Pairing of 26 active protons in the orbits above ¹³²Sn: quasi-spin bounds

Above a frozen core, the model keeps five levels (g7/2, d5/2, d3/2, h11/2, s1/2) at ε = 0, 1, 2.4, 2.8, 3 MeV, with room for 4, 3, 2, 6, 1 time-reversed pairs. Of the 26 protons, one in g7/2 and one in d5/2 stay unpaired (seniority 2), and their fixed energy 1 is left out. With p_j pairs in level j, and S₊ = Σ S_j₊ creating a pair in any state,
H = 2 p₂ + 4.8 p₃ + 5.6 p₄ + 6 p₅ − G S₊S₋, G = 1 MeV.
Bound the lowest energy E in this sector.

Bounds are rounded outwards (lower ones down, upper ones up), and the terms that go into them to the safe side. Gaps come from the printed numbers, unless stated otherwise.

Blocking leaves Ω = 3, 2, 2, 6, 1 places for 12 pairs. The levels are quasi-spins 3/2, 1, 1, 3, 1/2, with S_j₊S_j₋ = p_j(Ω_j − p_j + 1). The Fermi sea p = (3, 2, 2, 5, 0) gives E ≤ 41.6 − 1·(3·1 + 2·1 + 2·1 + 5·2) = 24.6. The total quasi-spin is ≤ 7, so its Casimir gives S₊S₋ ≤ 12·3 = 36 and E ≥ 41.6 − 1·36 = 5.6. The state φ that attains 36 fills each level to 6/7, and has energy (6/7)·53.2 − 36 ≤ 9.60.

Cauchy–Schwarz. Here the hole ordering S₊S₋ = S₋S₊ + 10 does better. With weights w = 0.168, 0.126, 0.154, 0.467, 0.085 of sum 1, S₋S₊ ≤ Σ S_j₋S_j₊/w_j, so H ≥ Σ f_j(p_j) − 10 with convex f_j:
f₁ = −(1/0.168)(p + 1)(3 − p), increments −5.95, 5.95, 17.86
f₂ = 2 p − (1/0.126)(p + 1)(2 − p), increments 2.00, 17.87
f₃ = 4.8 p − (1/0.154)(p + 1)(2 − p), increments 4.80, 17.79
f₄ = 5.6 p − (1/0.467)(p + 1)(6 − p), increments −2.97, 1.32, 5.60, 9.88, 14.17, 18.45
f₅ = 6 p − (1/0.085)(p + 1)(1 − p), increments 17.76
The 12 smallest increments end at 17.86 (next: 17.87) and give p = (3, 1, 2, 5, 1), so E ≥ 0 − 13.874 + 9.6 + 15.152 + 6 − 10 ≥ 6.87.

Hole pairs as bosons. The full levels have Σ 2ε_jΩ_j = 53.2, and S₊S₋ = S₋S₊ + 10. Since Ω_j − p_j ≥ S_j₋S_j₊/Ω_j, Cauchy–Schwarz shows that each of the 2 missing pairs takes away at most z, for any z > 6 with G Σ Ω_j/(z − 2ε_j) ≤ 1. At z = 18.141 that sum is 1·(3/18.141 + 2/16.141 + 2/13.341 + 6/12.541 + 1/12.141) < 1, so E ≥ 53.2 − 10 − 2·18.141 ≥ 6.91.

Two-level pieces. Write H as a sum of four pieces, each with one step of the spectrum and a share of G, so that E is at least the sum of their minima. With q pairs above level k, a piece is tridiagonal in q, for two quasi-spins that Perron–Frobenius makes maximal.
k | piece | quasi-spins | q | lowest ≥
1 | 2 q − 0.27 S₊S₋ | 3/2, 11/2 | 9 to 11 | 8.881
2 | 2.8 q − 0.5 S₊S₋ | 5/2, 9/2 | 7 to 9 | 3.176
3 | 0.8 q − 0.17 S₊S₋ | 7/2, 7/2 | 5 to 7 | −1.442
4 | 0.4 q − 0.06 S₊S₋ | 13/2, 1/2 | 0 to 1 | −1.851
Piece 1 has diagonal (9.9, 13.52, 18.22) and off-diagonal −0.27·(√60, √44). Shifted by −8.881, its pivots are 1.02, 0.347, 0.083 > 0.
Piece 2 has diagonal (6.6, 10.4, 16.2) and off-diagonal −0.5·(√80, √72). Shifted by −3.176, its pivots are 3.42, 1.38, 0.0077 > 0.
Piece 4 has diagonal (−1.44, −1.64) and off-diagonal −0.06·(√24). Shifted by 1.851, its pivots are 0.411, 0.00078 > 0.
Summing all four, E ≥ 8.764.

Barta. No off-diagonal element of H is positive, so E is at least the least local energy Hψ/ψ of any ψ > 0. With the amplitude Π x_j^p_j on each placement of the 12 pairs, Hψ/ψ = Σ 2ε_j p_j − G[12 + (Σ p_j/x_j)(Σ (Ω_j − p_j) x_j)]. For x = 1, 0.8898, 0.7354, 0.6913, 0.6693, the five lowest of the 14 fillings p and the highest are
(3, 0, 2, 6, 1): 49.2 − 1·(12 + 15.893007·1.7796) ≥ 8.9168
(1, 2, 2, 6, 1): 53.2 − 1·(12 + 16.14071·2) ≥ 8.9185
(3, 2, 0, 6, 1): 43.6 − 1·(12 + 15.4211·1.4708) ≥ 8.9186
(3, 2, 2, 4, 1): 42 − 1·(12 + 15.24761·1.3826) ≥ 8.9186
(3, 2, 2, 5, 0): 41.6 − 1·(12 + 15.200055·1.3606) ≥ 8.9188
(2, 2, 2, 6, 0): 47.2 − 1·(12 + 15.64661·1.6693) ≥ 9.0811
So E ≥ 8.9168.

The projected BCS state (S₁₊ + 0.89 S₂₊ + 0.73 S₃₊ + 0.69 S₄₊ + 0.67 S₅₊)¹²|blocked⟩/12! has a squared norm of about 0.250, the t¹² coefficient of (1 + t)³ (1 + 0.7921 t)² (1 + 0.5329 t)² (1 + 0.4761 t)⁶ (1 + 0.4489 t). It has ⟨p⟩ ≈ 2.74, 1.78, 1.69, 4.97, 0.818 and, from unrounded values, Σ 2ε_j⟨p_j⟩ ≤ 44.39734 and ⟨S₊S₋⟩ ≥ 35.43935, so E ≤ 44.39734 − 1·35.43935 ≤ 8.9580. Barta's least and greatest local energies Hψ/ψ for a converged ψ > 0 (14 components, 10 ms) give 8.9578 ≤ E ≤ 8.9579, with ⟨p⟩ ≈ 2.74, 1.78, 1.69, 4.96, 0.817. That upper bound is a gain of 15.6421 MeV on the sea, of which this projected state misses 0.00064%.

The column G = 1 gives the gap from each lower bound above to 8.9579, as a share of that gain. The other two use their own gains, and retuned, unrounded bounds.
method | G = 0.25 | G = 1 | G = 4 | time
Casimir | 85% | 21% | 5.3% | <1 ms
Cauchy–Schwarz | 16% | 13% | 11% | 50 ms
bosons | 21% | 13% | 4.8% | 0.1 s
two-level pieces | 15% | 1.2% | 0.074% | 70 ms
Barta | 1.7% | 0.26% | 0.019% | 30 ms